The one-dimensional soft-Coulomb model of He–H–H

Four electrons on a continuous line repel by w(r) = 1/√(r² + 1), in atomic units. Fixed nuclei of charges 2, 1 and 1 at x = −2.5, −0.5 and 2.5 attract each with v(x) = −2/√((x + 2.5)² + 1) − 1/√((x + 0.5)² + 1) − 1/√((x − 2.5)² + 1). E is the lowest singlet. Nuclear repulsion is not included.

Bounds, including those on v and orbital energies, are rounded outwards (lower ones down, upper ones up). Gaps come from the printed numbers.

Cutting the line at ±14 with Neumann conditions can only lower E, and v ≥ −0.308 outside. With one, two, three or four electrons out there, their repulsion dropped and the rest bounded as below, the energy is at least −4.736 − 0.308 = −5.044, −3.792 − 2 × 0.308 = −4.408, −2.235 − 3 × 0.308 = −3.159 or −4 × 0.308 = −1.232. So a lower bound for |x| < 14 holds on the whole line, up to −5.044.

At the nuclei, v(−2.5) = −2 − 1/√5 − 1/√26 = −2.643, v(−0.5) = −2/√5 − 1 − 1/√10 = −2.211 and v(2.5) = −2/√26 − 1/√10 − 1 = −1.708. Inside the cuts, orbitals 1 to 5 have energies of at least −2.235, −1.708, −1.386, −1.063, −0.781. Dropping w gives E ≥ −2 × 2.235 − 2 × 1.708 = −7.886.

A preliminary trial state gives E ≤ −5.17. Bazley's inequality w ≥ P[P(w + c)⁻¹P]⁻¹P − c holds for any projection P and shift c > 0. If P keeps the orbital products with energy under the cutoff −5.17 + 6c, all others stay at or above −5.17, and a finite matrix gives the bound. Projected singly, the pairs in the orbitals (1,1,2,2), even or odd under exchange, would trade means for harmonic means:
pair | number | ⟨w⟩ | 1/⟨1/(w + 0.02)⟩ − 0.02
(1,1) even | 1 | 0.724 | 0.649
(1,2) odd | 3 | 0.529 − 0.101 ≈ 0.428 | 0.374
(1,2) even | 1 | 0.529 + 0.101 ≈ 0.630 | 0.512
(2,2) even | 1 | 0.551 | 0.419
First order is about −7.886 + 0.724 + 3 × 0.428 + 0.630 + 0.551 ≈ −4.697. The cutoff −5.05 keeps 166 singlets and gives −5.192. The best trial state's main configurations in the first eight orbitals have these uncertified weights.
orbitals | energy | in that matrix's lowest state | in the best trial state
(1,1,2,3) | −2 × 2.235 − 1.708 − 1.386 = −7.564 | 0.3943 | 0.3929
(1,1,2,2) | −2 × 2.235 − 2 × 1.708 = −7.886 | 0.3447 | 0.3416
(1,1,2,4) | −2 × 2.235 − 1.708 − 1.063 = −7.241 | 0.1471 | 0.1462
(1,2,2,3) | −2.235 − 2 × 1.708 − 1.386 = −7.037 | 0.0337 | 0.0329
(1,1,2,5) | −2 × 2.235 − 1.708 − 0.781 = −6.959 | 0.0134 | 0.0125
(1,2,3,3) | −2.235 − 1.708 − 2 × 1.386 = −6.715 | 0.0113 | 0.0121
(1,1,3,4) | −2 × 2.235 − 1.386 − 1.063 = −6.919 | 0.0103 | 0.0107
all others | – | 0.0452 | 0.0511

Rayleigh–Ritz with walls at ±14 gives upper bounds, and gaps are relative to w's effect, 2.71.
c | cutoff | Neumann states | lower | upper | gap | time
0.02 | −5.05 | 166 | −5.192 | −5.175 | 0.63% | 0.16 s
0.15 | −4.27 | 447 | −5.1834 | −5.1763 | 0.26% | 0.36 s
0.3 | −3.37 | 1158 | −5.1802 | −5.1769 | 0.12% | 2.1 s
So −5.1802 ≤ E ≤ −5.1769. Removing electrons in turn (the least spin is lowest, by Lieb–Mattis) leaves [He–H–H]⁺ in [−4.73453, −4.73364], costing 0.44237 to 0.44656, then [He–H–H]²⁺ in [−3.79144, −3.79143], costing 0.94220 to 0.94310, then [He–H–H]³⁺ in [−2.23428, −2.23427], costing 1.55715 to 1.55717.

Moving the three nuclei gives:
spacings | nuclear repulsion | that plus E
1, 2 | 2w(1) + w(2) + 2w(3) = 2.4939 | [−3.3749, −3.3681]
1.5, 2.5 | 2w(1.5) + w(2.5) + 2w(4) = 1.9659 | [−3.5340, −3.5281]
2, 3 | 2w(2) + w(3) + 2w(5) = 1.60289 | [−3.5774, −3.5740]
2.5, 3.5 | 2w(2.5) + w(3.5) + 2w(6) = 1.3463 | [−3.5822, −3.5752]
3.5, 4.5 | 2w(3.5) + w(4.5) + 2w(8) = 1.0144 | [−3.5746, −3.5674]
So along this path the total has a local minimum between (1.5, 2.5) and (3.5, 4.5).